A Delsarte–Yudin test of an eigenspace embedding of the dual polar graph of U(6, 2) as a ground state of 1/r² on S²¹

N = 891 classical particles lie on the unit sphere in ℝ²², and r is the chord between two. The energy E sums 1/r² over all 396495 pairs, and E₀ is its minimum. The candidate is the vertices of the dual polar graph of U(6, 2), which is distance-regular with intersection array {42, 40, 32; 1, 5, 21}, projected on the eigenspace −21 of its adjacency matrix and normalized.

Bounds are rounded outwards (lower ones down, upper ones up).

A vertex has 42, 336, 512 others at graph distances 1, 2, 3. The eigenvalue equation for the inner products t_i at distance i reads 42t₁ = −21, 1 + t₁ + 40t₂ = −21t₁, 5t₁ + 5t₂ + 32t₃ = −21t₂, so they are −1/2, 1/4, −1/8. Their squares sum to 81/2 over all vertices, which confirms the dimension 891/(81/2) = 22.

With t = x·y = 1 − r²/2, a pair has f(t) = 1/(2 − 2t). The zonal polynomials of S²¹ are P₁ = t, P₂ = (22t² − 1)/21, P₃ = (8t³ − t)/7, P₄ = (208t⁴ − 48t² + 1)/161, P₅ = (728t⁵ − 260t³ + 15t)/483, P₆ = (1456t⁶ − 728t⁴ + 78t² − 1)/805, … Decimals are calculated from unrounded values, and then rounded.
t | partners n | f | P₂ | P₃ | P₄ | P₅
−1/2 | 42 | 1/3 | 3/14 | −1/14 | 2/161 | 3/644
−1/8 | 512 | 4/9 | −1/32 | 1/64 | 11/5888 | −271/94208
1/4 | 336 | 2/3 | 1/56 | −1/56 | −19/2576 | 17/20608
So E/N = ½ Σ n f = 2095/9. The candidate's structure factors S_k = 1 + Σ n P_k are S₁ = 0, S₂ = 0, S₃ = 0, S₄ = 0, S₅ = 0, S₆ = 5103/3680, so it's a 5-design. Any configuration's S_k are sums of squares, and for h = Σ c_k P_k,
2E/N = 891c₀ − h(1) + Σ n (f − h) + Σ_(k≥1) c_k S_k.
A bound needs h ≤ f and c₁, c₂, … ≥ 0.

Equality needs h to touch f at each of the candidate's values of t, tangentially. That takes degree 5, which the design's strength covers. The divided differences of f at −1/2, −1/2, −1/8, −1/8, 1/4, 1/4 are
order 0: 1/3, 1/3, 4/9, 4/9, 2/3, 2/3
order 1: 2/9, 8/27, 32/81, 16/27, 8/9
order 2: 16/81, 64/243, 128/243, 64/81
order 3: 128/729, 256/729, 512/729
order 4: 512/2187, 1024/2187
order 5: 2048/6561
Newton's products expand as
t + 1/2 = 1/2 + P₁
(t + 1/2)² = 13/44 + P₁ + (21/22) P₂
(t + 1/2)²(t + 1/8) = 29/352 + (1/2) P₁ + (189/176) P₂ + (7/8) P₃
(t + 1/2)²(t + 1/8)² = 93/2816 + (15/64) P₁ + (13041/18304) P₂ + (35/32) P₃ + (161/208) P₄
(t + 1/2)²(t + 1/8)²(t − 1/4) = 27/11264 + (225/6656) P₁ + (12579/73216) P₂ + (251/512) P₃ + (161/208) P₄ + (69/104) P₅
So h = 4216/8019 + (1810/3159) P₁ + (186872/312741) P₂ + (3692/6561) P₃ + (36064/85293) P₄ + (5888/28431) P₅. The slack f − h = (2048/6561)(t + 1/2)²(t + 1/8)²(t − 1/4)²/(1 − t) is nonnegative on [−1, 1).

Hence E₀/N ≥ (891c₀ − h(1))/2 = (891 × 4216/8019 − 26/9)/2. Both slack sums vanish exactly on the candidate, so it is a ground state, and 232.77777 ≤ E₀/N ≤ 232.77778. Newton's products have no negative coefficient on P₁, P₂, …, so the proof works for every f with nonnegative derivatives: the candidate is universally optimal in Cohn and Kumar's sense.

Lower degrees give 222 (degree 1, contacts at −0.001), 227.4 (degree 2, contacts at −1, 0.043), 232.31 (degree 3, contacts at −0.223, 0.199) and 232.63 (degree 4, contacts at −1, −0.186, 0.224).